One electron in HeH₃⁴⁺, with neighbouring nuclei 0.5 bohr apart

Nuclei of charges 2, 1, 1 and 1 are fixed with the last three 0.5 bohr from the first, in a plane at 120°. In atomic units and in the continuum, an electron has h = −∇²/2 − Σ Zₖ/rₖ. Bound its lowest level E.

Final and intermediate bounds are rounded outwards (lower ones down, upper ones up), with their coefficients and those of P rounded in the safe direction and distances between nuclei down. Gaps come from the printed bounds.

1. The united atom. With kinetic shares 2/5, 1/5, 1/5, 1/5, h is an average of atoms of charge 5, so E ≥ −5²/2 = −12.5.

2. One function on each nucleus. With K = (κ² − ∇²)/2, each 1/rₖ is K/κ on e^(−κrₖ) and at most K/(2κ) on its K-orthogonal complement (Coulomb Sturmians). In K's inner product their normalized overlap is S = (1 + κd)e^(−κd) at distance d. So h's nth level is at least −κ²/2 if Σ Zₖ + λₙ ≤ 2κ, where λₙ is the nth largest eigenvalue of SₖₗZₗ.
At κ = 3.88, S is at most 0.4225 (d = 0.5) and 0.1515 (d = 0.5√3), and λ₁ is at most the largest row sum with the weights 1, 0.59, 0.59, 0.59:
nucleus 1: 2 + 1.77·0.4225 ≤ 2.748
nuclei 2, 3 and 4: 1 + (2·0.4225 + 1.18·0.1515)/0.59 ≤ 2.736
As 5 + 2.748 ≤ 2·3.88, E ≥ −3.88²/2 ≥ −7.528.

3. Sharing between pairs of nuclei. Take a charge 2/3 from each end of 1–2, 1–3, 1–4 and a charge 1/6 from each end of 2–3, 2–4, 3–4, and share the kinetic energy in proportion to charge. That makes h an average of diatomics h′ with charges 5/2 and 5/2. Rounding a length down only lowers the lowest level of h′ (Lieb and Simon). Let R be a diatomic's length, and r₁ and r₂ the distances to its ends. Put ξ = (r₁ + r₂)/R, η = (r₂ − r₁)/R, x = η² and ψ = (ξ + c)^σ·e^(−pξ)P(x), with σ = 5R/(2p) − 1. Then h′ψ/ψ + 2p²/R² = (GP/P − f)/(2r₁r₂), where y = 1/(ξ + c),
f = σ[2pc + σ + 1 − 2(p(c² − 1) + cσ)y + (σ − 1)(c² − 1)y²] and GP = (1 − x)(p²P − 2P′ − 4xP″) + 4xP′.
By Barta's inequality, P > 0 and GP ≥ P·max f prove that h′ is at least −2p²/R². P comes from the power series, and a polynomial is nonnegative on [0, 1] if its coefficients' running sums are.
R = 0.5, p = 1.03: σ = 2.5/2.06 − 1 ≈ 0.21359, and c = 0.9 gives f ≤ 0.656 + 0.002y + 0.032y² ≤ 0.666 for 0 < y ≤ 1/1.9. P = 1 + 0.19x + 0.01x² has GP − 0.666P = 0.0149 + 0.034131x + 0.002378x² − 0.010609x³, with running sums 0.0149, 0.049031, 0.051409, 0.0408. So h′ ≥ −2·1.03²/0.5² ≥ −8.488.
R = 0.866, p = 1.59: σ = 4.33/3.18 − 1 ≈ 0.36164, and c = 0.9 gives f ≤ 1.528 − 0.016y + 0.044y² ≤ 1.532 for 0 < y ≤ 1/1.9. P = 1 + 0.49x + 0.07x² has GP − 1.532P = 0.0161 + 0.059989x + 0.230958x² − 0.176967x³, with running sums 0.0161, 0.076089, 0.307047, 0.13008. So h′ ≥ −2·1.59²/0.866² ≥ −6.742.
Hence E ≥ −0.8·8.488 − 0.2·6.742 ≥ −8.139.

4. A trial state. Put (2 + s)e^(−s) at nucleus 1, with s = 3.7r. Its kinetic energy is (7/26)·3.7², and its potential is 3.7·v(s), with v = 1/s − (1/s + 33/26 + 7s/13 + s²/13)e^(−2s).
Charge 2 at the centre: v = 19/26.
Charge 3 at distance 0.5: s = 1.85 and v ≥ 0.46465.
So E ≤ (7/26)·3.7² − 3.7·(2·(19/26) + 3·0.46465) ≤ −6.879.

Result: −7.528 ≤ E ≤ −6.879. Relative to the trial state's total binding, 6.879, the gaps are 81.7% (united atom), 9.4% (Sturmians) and 18.3% (pairs of nuclei). A Gaussian basis gives −6.955 (uncertified), 0.573 above the lower bound and 0.076 below the upper. The nuclei repel by 6/0.5 + 3/(0.5√3) ≥ 15.464, so the total is at least 7.936, above the −2 of separated nuclei.

Second case. Nuclei of charges 2, 1, 1 and 1 are fixed with the last three 0.8 bohr from the first, in a plane at 120°.

1. The united atom. As in the last case.

2. One function on each nucleus.
At κ = 3.63, S is at most 0.2140 (d = 0.8) and 0.0395 (d = 0.8√3), and λ₁ is at most the largest row sum with the weights 1, 0.37, 0.37, 0.37:
nucleus 1: 2 + 1.11·0.2140 ≤ 2.238
nuclei 2, 3 and 4: 1 + (2·0.2140 + 0.74·0.0395)/0.37 ≤ 2.236
As 5 + 2.238 ≤ 2·3.63, E ≥ −3.63²/2 ≥ −6.589.

3. Sharing between pairs of nuclei. Take a charge 2/3 from each end of 1–2, 1–3, 1–4 and a charge 1/6 from each end of 2–3, 2–4, 3–4, and share the kinetic energy in proportion to charge. That makes h an average of diatomics h′ with charges 5/2 and 5/2. Rounding a length down only lowers the lowest level of h′ (Lieb and Simon).
R = 0.8, p = 1.49: σ = 4/2.98 − 1 ≈ 0.34228, and c = 0.9 gives f ≤ 1.378 − 0.017y + 0.043y² ≤ 1.381 for 0 < y ≤ 1/1.9. P = 1 + 0.41x + 0.05x² has GP − 1.381P = 0.0191 − 0.016069x + 0.131714x² − 0.111005x³, with running sums 0.0191, 0.003031, 0.134745, 0.02374. So h′ ≥ −2·1.49²/0.8² ≥ −6.938.
R = 1.38, p = 2.26: σ = 6.9/4.52 − 1 ≈ 0.52655, and c = 0.896 gives f ≤ 2.937 − 0.027y + 0.050y² ≤ 2.937 for 0 < y ≤ 1/1.896. P = 1 + 1.08x + 0.31x² + 0.04x³ has GP − 2.937P = 0.0106 − 0.003352x + 0.156678x² + 0.183468x³ − 0.204304x⁴, with running sums 0.0106, 0.007248, 0.163926, 0.347394, 0.14309. So h′ ≥ −2·2.26²/1.38² ≥ −5.364.
Hence E ≥ −0.8·6.938 − 0.2·5.364 ≥ −6.624.

4. A trial state. Put (2 + s)e^(−s) at nucleus 1, with s = 3.2r. Its kinetic energy is (7/26)·3.2², and its potential is 3.2·v(s), with v = 1/s − (1/s + 33/26 + 7s/13 + s²/13)e^(−2s).
Charge 2 at the centre: v = 19/26.
Charge 3 at distance 0.8: s = 2.56 and v ≥ 0.36945.
So E ≤ (7/26)·3.2² − 3.2·(2·(19/26) + 3·0.36945) ≤ −5.466.

Result: −6.589 ≤ E ≤ −5.466. Relative to the trial state's total binding, 5.466, the gaps are 129% (united atom), 20.5% (Sturmians) and 21.2% (pairs of nuclei). A Gaussian basis gives −5.524 (uncertified). The nuclei repel by 6/0.8 + 3/(0.8√3) ≥ 9.665, so the total is at least 3.076, above the −2 of separated nuclei.

Third case. Nuclei of charges 2, 1, 1 and 1 are fixed with the last three 3 bohr from the first, in a plane at 120°.

1. The united atom. As in the last case.

2. A ball around each nucleus. For any vector field F, −∇² ≥ div F − F². Take F outward, of size Z(1 − x²) with x = r/a, in disjoint balls of radius a, and zero outside. In a ball that leaves the potential −W, with W ≤ Z²(1 − x²)²/2 + 2Zx/a + Σ Zₖ/(dₖ − ax), summed over the other nuclei at distances dₖ. That sum is convex, so it lies below its chord. The resulting quartic is convex for x ≥ 0.6, and below that x² − x⁴/2 ≥ 0.82x². Outside the balls the attraction is harmonic, so it peaks on a surface, where it's below W. Hence E ≥ −max W.
Nucleus 1, a = 1.65: the chord runs from 3/3 = 1 to 3/1.35 ≤ 2.223, so
W ≤ 3 + 3.648x − 4x² + 2x⁴ ≤ max(3 + 3.648²/(4·3.28), 4.648) = 4.648.
Nuclei 2, 3 and 4, a = 1.35: the chord runs from 2/3 + 2/5.196 ≤ 1.052 to 2/1.65 + 2/3.846 ≤ 1.733, so
W ≤ 1.552 + 2.163x − x² + x⁴/2 ≤ max(1.552 + 0.6·2.163 − 0.36·0.82, 3.215) = 3.215.
So E ≥ −4.648.

3. A trial state. Put e^(−s) at nucleus 1, with s = 2r. Its kinetic energy is (1/2)·2², and its potential is 2·v(s), with v = 1/s − (1/s + 1)e^(−2s).
Charge 2 at the centre: v = 1.
Charge 3 at distance 3: s = 6 and v ≥ 0.16665.
So E ≤ (1/2)·2² − 2·(2 + 3·0.16665) ≤ −2.999.

Result: −4.648 ≤ E ≤ −2.999. Relative to the trial state's total binding, 2.999, the gaps are 317% (united atom) and 55.0% (balls). The nuclei repel by 6/3 + 3/(3√3) ≥ 2.577, so the total is at least −2.071, which doesn't exclude binding below −2.